The best order of 9 unequal parallel dipoles in a linear harmonic trap

9 classical particles move on the x axis: 3 of kind A (moment q = 1, trap energy 0.5x²), 5 of kind B (moment q = 1, trap energy 1.5x²) and 1 of kind C (moment q = 4, trap energy x²). A pair at distance r adds qq′/r³. Find the order in the ground state, and enclose its energy E₀.

Bounds, including the cost of other orders, are rounded outwards (lower ones down, upper ones up), and the closest rival's energy down and its slack up. Percentages come from the printed bounds.

Clusters first. Write each trap energy as kx²/2. The k total 20, so Lagrange's identity bounds the trap energy below by Σ_pairs kk′r²/40, and each pair can be minimized alone.
pair | number | energy | best r | minimum
AA | 3 | (1/40)r² + 1/r³ | 2.268 | 0.2143
AB | 15 | (3/40)r² + 1/r³ | 1.821 | 0.4143
AC | 3 | (1/20)r² + 4/r³ | 2.605 | 0.5656
BB | 10 | (9/40)r² + 1/r³ | 1.461 | 0.8009
BC | 5 | (3/20)r² + 4/r³ | 2.091 | 1.0934
So E₀ ≥ 22.03. The sum of a triple's three such pair energies has the minimum (certified as below) AAA 0.849 (×1), ABA 1.153 (×15), AAC 1.719 (×3), ABB 1.933 (×30), ABC 2.264 (×15), BBB 3.173 (×10), BBC 3.567 (×10). Each pair lies in 7 triples, and dividing the total by 7 gives E₀ ≥ 26.09. The 126 clusters of 4, divided by 21, give 30.14. The 126 clusters of 5, divided by 35, give 34.23.

In a fixed order each pair energy is convex in x′ − x, so it lies above its tangent at trial positions, a constant force 3qq′/r⁴. The particles then decouple. With G the net force on one from the others, minimizing kx²/2 − Gx gives E ≥ E_trial − Σ (kx − G)²/(2k) for that whole order. Take AABBBBBCA at −3.502, −2.513, −1.636, −0.883, −0.168, 0.542, 1.28, 2.421, 3.769. For each later particle, a row gives the distance, the pair energy and the force on that particle.
A₁ | 0.989, 1.03374, 3.1357 | 1.866, 0.15391, 0.2474 | 2.619, 0.05567, 0.0638 | 3.334, 0.02698, 0.0243 | 4.044, 0.01512, 0.0112 | 4.782, 0.00914, 0.0057 | 5.923, 0.01925, 0.0098 | 7.271, 0.0026, 0.0011
A₂ | 0.877, 1.48252, 5.0713 | 1.63, 0.23091, 0.425 | 2.345, 0.07755, 0.0992 | 3.055, 0.03507, 0.0344 | 3.793, 0.01833, 0.0145 | 4.934, 0.0333, 0.0202 | 6.282, 0.00403, 0.0019
B₃ | 0.753, 2.34215, 9.3313 | 1.468, 0.3161, 0.646 | 2.178, 0.09679, 0.1333 | 2.916, 0.04033, 0.0415 | 4.057, 0.0599, 0.0443 | 5.405, 0.00633, 0.0035
B₄ | 0.715, 2.73578, 11.4788 | 1.425, 0.34559, 0.7275 | 2.163, 0.09882, 0.1371 | 3.304, 0.1109, 0.1007 | 4.652, 0.00993, 0.0064
B₅ | 0.71, 2.79399, 11.8056 | 1.448, 0.32938, 0.6824 | 2.589, 0.2305, 0.2671 | 3.937, 0.01639, 0.0125
B₆ | 0.738, 2.48789, 10.1134 | 1.879, 0.60295, 0.9627 | 3.227, 0.02976, 0.0277
B₇ | 1.141, 2.69279, 7.0801 | 2.489, 0.06485, 0.0782
C₈ | 1.348, 1.63302, 3.6343
particle | G | kx | slack
A₁ | −3.499 | −3.502 | 4.5×10⁻⁶
A₂ | −2.5308 | −2.513 | 0.00016
B₃ | −4.8812 | −4.908 | 0.00012
B₄ | −2.6304 | −2.649 | 5.8×10⁻⁵
B₅ | −0.5193 | −0.504 | 3.9×10⁻⁵
B₆ | 1.6082 | 1.626 | 5.3×10⁻⁵
B₇ | 3.8363 | 3.84 | 2.3×10⁻⁶
C₈ | 4.8506 | 4.842 | 1.8×10⁻⁵
A₉ | 3.7656 | 3.769 | 5.8×10⁻⁶
The rows' pair energies sum to 1.31641 + 1.88171 + 2.8616 + 3.30102 + 3.37026 + 3.1206 + 2.75764 + 1.63302, and the trap adds 30.37837. The minimum for AABBBBBCA is therefore in [50.62016, 50.62063].

trial for AABBBBBCA | lower | upper | gap/E₀
equal spacing 0.9 from −3.7, matched to the equilibrium | −132 | 58 | 375%
equilibrium rounded to 0.1 | 41.5 | 50.9 | 19%
equilibrium rounded to 0.01 | 50.45 | 50.63 | 0.36%
equilibrium rounded to 0.001 | 50.62016 | 50.62063 | 0.00093%
Measured from the final upper bound, the cluster bounds leave 56%, 48%, 40% and 32%.

The closest rival, AABBBBBAC, taken at −3.503, −2.514, −1.637, −0.884, −0.17, 0.538, 1.269, 2.081, 3.296, has the unbalanced forces 0.006, −0.012, 0.039, −0.023, −0.015, −0.004, −0.01, 0.024, −0.008, so it can't go below its energy less its slack, 50.6742 − 0.0008 = 50.6734. Certifying all 252 orders (up to reflection) at their equilibria, in interval arithmetic, took 0.8 s. The table has the lowest 14 and the highest two.
rank | order | spacings | E, at least
1 | AABBBBBCA | 0.99, 0.88, 0.75, 0.71, 0.71, 0.74, 1.14, 1.35 | 50.62061
2 | AABBBBBAC | 0.99, 0.88, 0.75, 0.71, 0.71, 0.73, 0.81, 1.21 | 50.6741
3 | AAABBBBBC | 0.96, 0.85, 0.80, 0.73, 0.71, 0.72, 0.76, 1.26 | 50.786
4 | AABBBBABC | 0.99, 0.87, 0.75, 0.71, 0.70, 0.72, 0.74, 1.24 | 53.16
5 | AABABBBBC | 0.97, 0.86, 0.73, 0.72, 0.70, 0.71, 0.76, 1.26 | 53.20
6 | AACBBBBBA | 0.96, 1.17, 1.07, 0.72, 0.71, 0.72, 0.78, 1.03 | 53.48
7 | ABBBBBACA | 1.03, 0.78, 0.72, 0.70, 0.71, 0.76, 1.11, 1.32 | 53.59
8 | ABBBBBAAC | 1.03, 0.78, 0.72, 0.70, 0.71, 0.75, 0.79, 1.19 | 53.68
9 | ABABBBBCA | 1.01, 0.76, 0.74, 0.71, 0.70, 0.73, 1.14, 1.34 | 53.86
10 | ABABBBBAC | 1.01, 0.76, 0.74, 0.71, 0.70, 0.73, 0.81, 1.21 | 53.91
11 | AABBBABBC | 0.98, 0.87, 0.74, 0.70, 0.69, 0.70, 0.75, 1.24 | 54.28
12 | AABBABBBC | 0.98, 0.87, 0.74, 0.70, 0.69, 0.70, 0.75, 1.25 | 54.29
13 | ABBBBABCA | 1.03, 0.78, 0.72, 0.70, 0.70, 0.72, 1.12, 1.33 | 55.39
14 | ABBBBABAC | 1.03, 0.78, 0.72, 0.70, 0.70, 0.71, 0.80, 1.20 | 55.46
251 | BBAACABBB | 0.77, 0.68, 0.67, 0.92, 0.92, 0.66, 0.70, 0.79 | 81.60
252 | BBACAABBB | 0.77, 0.68, 0.93, 0.92, 0.66, 0.66, 0.69, 0.79 | 81.62
The first equilibrium's energy is at most 50.62062. So 50.62061 ≤ E₀ ≤ 50.62062, and the ground state is AABBBBBCA. Any inequivalent order costs at least 0.053 more, about 0.10% of E₀.